The mixture A₃B₂C₂ in a one-dimensional trap, with contact forces

Three bosons A of mass 1, two bosons B of mass 6 and two bosons C of mass 1 move in ℝ, each with p²/2m + ½mx² (ħ = ω = 1). A pair at distance r has V = 0.25δ(r) for AA, V = −0.5δ(r) for AB, V = −0.25δ(r) for AC, V = −0.25δ(r) for BB, V = −0.5δ(r) for BC and V = −0.25δ(r) for CC. E is the ground-state energy.

Bounds, including those on the pairs' levels, are rounded outwards (lower ones down, upper ones up). The gap and percentages come from the printed numbers.

The total mass is 3 + 12 + 2 = 17. Post's identity makes H − 1/2 a sum of pair terms ½wp² + ½kr² + V, with k = mm′/17 and w = (m + m′)²/(17mm′). For gδ(r) the lowest level is η√(wk), where 2Γ(¾ − η/2)/Γ(¼ − η/2) = −γ and γ = g/(w³k)^¼.
pair | number | k | w | √(wk) | γ | η | level ≥
AA | 3 | 1/17 | 4/17 | 0.1176 | 1.503 | 1.0044 | 0.1181
AB | 6 | 6/17 | 49/102 | 0.41176 | −1.12421 | −0.49468 | −0.2037
AC | 6 | 1/17 | 4/17 | 0.1176 | −1.5026 | −1.0369 | −0.1220
BB | 1 | 36/17 | 4/17 | 0.7059 | −0.6134 | 0.0576 | 0.0406
BC | 4 | 6/17 | 49/102 | 0.41176 | −1.12421 | −0.49468 | −0.2037
CC | 1 | 1/17 | 4/17 | 0.1176 | −1.5026 | −1.0369 | −0.1220
So E ≥ 0.5 + 3 × 0.1181 − 6 × 0.2037 − 6 × 0.1220 + 0.0406 − 4 × 0.2037 − 0.1220 = −1.9961.

The internal kinetic energy of A₃, B₂ and C₂ can be reshared, since any normalized mix of pᵢ − P/N, pⱼ − P′/N′ and two species' relative momentum is conjugate to r, with P and P′ their total momenta. A share s from N bosons of total mass M gives like pairs w = 4s/M, and n unlike pairs √w = Σ√(s(N − 1)²/Mn) + √((M + M′)²/17MM′n). A gives 0.06 (was 3/17) to AA, 0.745 (was 12/17) to AB and 0.195 (was 2/17) to AC; B gives 0.273 (was 3/17) to AB, 0.52 (was 12/17) to BB and 0.207 (was 2/17) to BC; C gives 0.219 (was 3/17) to AC, 0.633 (was 12/17) to BC and 0.148 (was 2/17) to CC (0.11 s to optimize).
pair | w, rounded down | √(wk) | γ | η | level ≥
AA | 0.06 × 4/3 ≥ 0.080000 | 0.06860 | 3.3747 | 1.2163 | 0.0834
AB | [√(0.745 × 2/9) + √(0.273 × 1/72) + √(25/408)]² ≥ 0.51265 | 0.42536 | −1.07073 | −0.42762 | −0.1819
AC | [√(0.195 × 2/9) + √(0.219 × 1/12) + √(25/612)]² ≥ 0.29743 | 0.1323 | −1.2604 | −0.6759 | −0.0895
BB | 0.52 × 1/3 ≥ 0.17333 | 0.6058 | −0.7715 | −0.0931 | −0.0564
BC | [√(0.207 × 1/48) + √(0.633 × 1/8) + √(49/408)]² ≥ 0.48096 | 0.4120 | −1.1232 | −0.4934 | −0.2033
CC | 0.148 × 2 ≥ 0.29600 | 0.1320 | −1.265 | −0.6823 | −0.0901
Now E ≥ 0.5 + 3 × 0.0834 − 6 × 0.1819 − 6 × 0.0895 − 0.0564 − 4 × 0.2033 − 0.0901 = −1.8379.

From above take exp(−½Σar²), with a = 0.012 for AA, 0.74 for AB, 0.15 for AC, 3.5 for BB, 0.83 for BC and 0.16 for CC. A pair has ⟨r²⟩ = (1/2)R and ⟨δ⟩ = 1/√(πR), where R is its resistance in a network of conductances a. Modes within A have stiffness 3 × 0.012 + 2 × 0.74 + 2 × 0.15 = 1.816, within B have stiffness 3 × 0.74 + 2 × 3.5 + 2 × 0.83 = 10.88 and within C have stiffness 3 × 0.15 + 2 × 0.83 + 2 × 0.16 = 2.43. Energies are rounded up.
pair | R | (1/4)a(1/m + 1/m′) | (1/4)kR | ⟨V⟩ | all such pairs
AA | 2/1.816 ≈ 1.101 | 0.0060 | 0.0162 | 0.1345 | 0.4701
AB | (2/3)/1.816 + (1/2)/10.88 + 1/5.148 ≈ 0.6073 | 0.2159 | 0.0536 | −0.3619 | −0.5544
AC | (2/3)/1.816 + (1/2)/2.43 + 1/2.7996 ≈ 0.9301 | 0.0750 | 0.0137 | −0.1462 | −0.3450
BB | 2/10.88 ≈ 0.1838 | 0.2917 | 0.0974 | −0.3289 | 0.0602
BC | (1/2)/10.88 + (1/2)/2.43 + 1/4.068 ≈ 0.4975 | 0.2421 | 0.0439 | −0.3999 | −0.4556
CC | 2/2.43 ≈ 0.8230 | 0.0800 | 0.0122 | −0.1554 | −0.0632
With the centre of mass, E ≤ −0.3879.

So −1.8379 ≤ E ≤ −0.3879. The gap 1.4500 is 26% of the trial state's Σ|⟨V⟩| = 5.54, and resharing closed 10% of Post's. Gaussians of the unrounded widths overshoot the reshared levels by totals of 0.2564 for AA, 0.5078 for AB, 0.2217 for AC, 0.0606 for BB, 0.3559 for BC and 0.0368 for CC, leaving 0.0108 for the trial state's extra kinetic energy and rounding. Attraction wins, as E is below the free 3.5. Without the trap this state has internal energy −1.625 or less, so some of the atoms bind by themselves.

Changing only AB gives:
V for AB | A's share to AB | Post | reshared | upper
0.5δ(r) | 0.421 | 1.508 | 1.774 | 2.970
−0.25δ(r) | 0.58 | −0.521 | −0.347 | 0.616
−δ(r) | 0.905 | −6.904 | −6.019 | −2.952